Quantum Max Cut on a graph with 6 vertices and 6 edges, with weights

On 6 qubits, hᵢⱼ = (1 − SWAPᵢⱼ)/2 projects on a singlet. Bound the top eigenvalue λ of Σ w hᵢⱼ over the 6 edges:
w = 3 on 2–5
w = 2 on 1–2, 2–3, 2–4, 5–6
w = 1 on 2–6

Bounds are rounded outwards (lower ones down, upper ones up). Percentages come from the printed bounds, and the share of λ that the matching achieves is rounded down.

Any state's score bounds λ from below. A maximum cut, {1,3,4,5} | {2,6}, misses 2–6, and scores 11/2 as a product state. Singlets on the matching 2–4, 5–6 leave 1/4 on the other edges, and score 4 + 8/4 = 6.

From above, a star of d edges has Σh ≤ (d+1)/2, so the positive parts of 2⟨h⟩ − 1 form a fractional matching. Its dual, yᵢ + yⱼ ≥ w with y = 2 on {2,5} (0 elsewhere), gives λ ≤ (12 + 4)/2 = 8.

Squares of Hermitian operators are nonnegative, and expand by h² = h and {hᵢⱼ, hᵢₖ} = (hᵢⱼ + hᵢₖ − hⱼₖ)/2.
  (7 − 3(h₁₂ + h₂₃ + h₂₄) − 2h₂₅)² = 49 − 21(h₁₂ + h₂₃ + h₂₄) − 15h₂₅ − 4.5(h₁₃ + h₁₄ + h₃₄) − 3(h₁₅ + h₃₅ + h₄₅), weight 8
  (6 − 3h₂₅ − 5h₅₆)² = 36 − 19.5h₂₅ − 27.5h₅₆ − 7.5h₂₆, weight 4
  (3 − 2(h₂₅ + h₂₆ + h₅₆))² = 9 − 6(h₂₅ + h₂₆ + h₅₆), weight 9
The weighted sum is ≥ 0, with constant 8×49 + 4×36 + 9×9 = 617. Dropping non-edges, each coefficient of −h should reach 84w:
  1–2, 2–3, 2–4: 8×21 = 168
  2–5: 8×15 + 4×19.5 + 9×6 = 252
  2–6: 4×7.5 + 9×6 = 84
  5–6: 4×27.5 + 9×6 = 164, short by 4
Since h ≤ 1, λ ≤ (617 + 4)/84 < 7.3929.

Diagonalization certifies 7.24879 ≤ λ ≤ 7.24880. Measured from the lower end, the stars are 10% off and these squares 2.0%. At level k of a hierarchy, a semidefinite program finds the best sum of squares of degree-k polynomials in Paulis or swaps:
  Pauli level 1 (7 moments): λ ≤ 10.5001, 45% off
  swap level 1 (19 moments): λ ≤ 7.2646, 0.22% off
  Pauli level 2 (19 moments): λ ≤ 7.2534, 0.064% off
  swap level 2 (23 moments): λ ≤ 7.24880, <0.001% off

Uncertified ⟨h⟩ at swap level 1 (in brackets, the top eigenstate), for one edge of each symmetry class: 0.64 (0.64) on 1–2, 0.53 (0.51) on 2–5, 0.05 (0.06) on 2–6, 0.91 (0.91) on 5–6.

Total spin 3 scores 0. For each lower total spin S, the top eigenvalue, and its bound from swap level 1 with ⟨hS²⟩ = S(S+1)⟨h⟩ imposed:
  S = 2, irrep [5,1], dimension 6 − 1 = 5: x/2 ≈ 6.190, where x³ − 20x² + 105x − 132 = 0; bound 6.190
  S = 1, irrep [4,2], dimension 15 − 6 = 9: x/2 ≈ 7.249, where x³ − 28x² + 233x − 540 = 0; bound 7.250
  S = 0, irrep [3,3], dimension 20 − 15 = 5: x/2 ≈ 6.323, where x² − 20x + 93 = 0; bound 6.323
Only S = 1 has a bound reaching λ.

By the printed squares alone, the matching achieves 6/7.3929 ≥ 81.1% of λ.